The saturation field of a Heisenberg magnet on a graph of six sites and ten bonds

Site i has spin sᵢ and spin vector Sᵢ (ħ = 1). When −BΣᵢ Sᵢᶻ is added, the fully polarized state is a ground state exactly when B ≥ B*. Enclose B* for
  (a) H = S₁·S₂ + S₁·S₃ + S₁·S₄ + S₂·S₃ + S₂·S₄ + S₃·S₅ + S₃·S₆ + S₄·S₅ + S₄·S₆ + S₅·S₆, with all spins 1
  (b) H = S₁·S₂ + 2S₁·S₃ + 2S₁·S₄ + 2S₂·S₃ + 2S₂·S₄ + 2S₃·S₅ + 2S₃·S₆ + 2S₄·S₅ + 2S₄·S₆ + S₅·S₆, with all spins 1
  (c) H = 2S₁·S₂ + S₁·S₃ + S₁·S₄ + S₂·S₃ + S₂·S₄ + S₃·S₅ + S₃·S₆ + S₄·S₅ + S₄·S₆ + 2S₅·S₆, with all spins 3/2
  (d) H = S₁·S₂ + S₁·S₃ + S₁·S₄ + S₂·S₃ + S₂·S₄ + S₃·S₅ + S₃·S₆ + S₄·S₅ + S₄·S₆ + S₅·S₆, with spin 1/2 on sites 1, 2, 5 and 6; 3/2 on sites 3 and 4

(a) Put nᵢ = sᵢ − Sᵢᶻ ≥ 0 and let J be the couplings. Counted from the polarized state, the energy is Σ Jnᵢnⱼ + Σ (B − Σⱼ Jsⱼ)nᵢ plus the transverse exchange. With |A|² = A†A, that exchange is the cross part of W/2, where
  W = (1/3)|3S₁⁺ + S₂⁺ + S₃⁺ + S₄⁺|² + (1/6)|4S₂⁺ + S₃⁺ + S₄⁺|² + (1/6)|3S₃⁺ − S₄⁺ + 2S₅⁺ + 2S₆⁺|² + (4/3)|S₄⁺ + S₅⁺ + S₆⁺|² + |S₅⁺ − S₆⁺|².
The rest of W is Σ κᵢSᵢ⁻Sᵢ⁺, and Sᵢ⁻Sᵢ⁺ = nᵢ(2sᵢ + 1 − nᵢ) ≤ 2sᵢnᵢ. Both W and Σ Jnᵢnⱼ are nonnegative and can be dropped. So no number of flips lowers the energy once B ≥ Σⱼ Jsⱼ + κᵢsᵢ at every site:
site | Σⱼ Jsⱼ | κᵢ | field
1 | 3 | 3 | 6
2 | 3 | 1/3 + 8/3 = 3 | 6
3 | 4 | 1/3 + 1/6 + 3/2 = 2 | 6
4 | 4 | 1/3 + 1/6 + 1/6 + 4/3 = 2 | 6
5 | 3 | 2/3 + 4/3 + 1 = 3 | 6
6 | 3 | 2/3 + 4/3 + 1 = 3 | 6
So B* ≤ 6.

One magnon, made by Σ uᵢSᵢ⁻, lowers the energy if B < Σ Jsᵢsⱼ(uᵢ − uⱼ)²/Σ sᵢuᵢ². With u = (−1, −1, 2, 2, −1, −1),
  B* ≥ [8·3²]/[4·1² + 2·2²] = 6. The bounds meet, so B* = 6.

(b) Now
  W = (1/7)|7S₁⁺ + S₂⁺ + 2S₃⁺ + 2S₄⁺|² + (3/7)|4S₂⁺ + S₃⁺ + S₄⁺|² + (1/3)|3S₃⁺ − S₄⁺ + 2S₅⁺ + 2S₆⁺|² + (8/3)|S₄⁺ + S₅⁺ + S₆⁺|² + 3|S₅⁺ − S₆⁺|².
It is enough that B reach these fields:
site | Σⱼ Jsⱼ | κᵢ | field
1 | 5 | 7 | 12
2 | 5 | 1/7 + 48/7 = 7 | 12
3 | 8 | 4/7 + 3/7 + 3 = 4 | 12
4 | 8 | 4/7 + 3/7 + 1/3 + 8/3 = 4 | 12
5 | 5 | 4/3 + 8/3 + 3 = 7 | 12
6 | 5 | 4/3 + 8/3 + 3 = 7 | 12
So B* ≤ 12.

With u = (−1, −1, 2, 2, −1, −1),
  B* ≥ [16·3²]/[4·1² + 2·2²] = 12. The bounds meet, so B* = 12.

(c) Now
  W = (1/2)|2S₁⁺ + 2S₂⁺ + S₃⁺ + S₄⁺|² + (1/2)|S₃⁺ + S₄⁺ + 2S₅⁺ + 2S₆⁺|² + |S₃⁺ − S₄⁺|².
It is enough that B reach these fields:
site | Σⱼ Jsⱼ | κᵢ | field
1 | 6 | 2 | 9
2 | 6 | 2 | 9
3 | 6 | 1/2 + 1/2 + 1 = 2 | 9
4 | 6 | 1/2 + 1/2 + 1 = 2 | 9
5 | 6 | 2 | 9
6 | 6 | 2 | 9
So B* ≤ 9.

With u = (1, −1, 0, 0, 0, 0),
  B* ≥ [(9/2)·2² + 9·1²]/[3·1²] = 9. The bounds meet, so B* = 9.

(d) Now
  W = (1/3)|3S₁⁺ + S₂⁺ + S₃⁺ + S₄⁺|² + (1/6)|4S₂⁺ + S₃⁺ + S₄⁺|² + (1/6)|3S₃⁺ − S₄⁺ + 2S₅⁺ + 2S₆⁺|² + (4/3)|S₄⁺ + S₅⁺ + S₆⁺|² + |S₅⁺ − S₆⁺|².
It is enough that B reach these fields:
site | Σⱼ Jsⱼ | κᵢ | field
1 | 7/2 | 3 | 5
2 | 7/2 | 1/3 + 8/3 = 3 | 5
3 | 2 | 1/3 + 1/6 + 3/2 = 2 | 5
4 | 2 | 1/3 + 1/6 + 1/6 + 4/3 = 2 | 5
5 | 7/2 | 2/3 + 4/3 + 1 = 3 | 5
6 | 7/2 | 2/3 + 4/3 + 1 = 3 | 5
So B* ≤ 5.

With u = (3, 3, −2, −2, 3, 3),
  B* ≥ [6·5²]/[2·3² + 3·2²] = 5. The bounds meet, so B* = 5.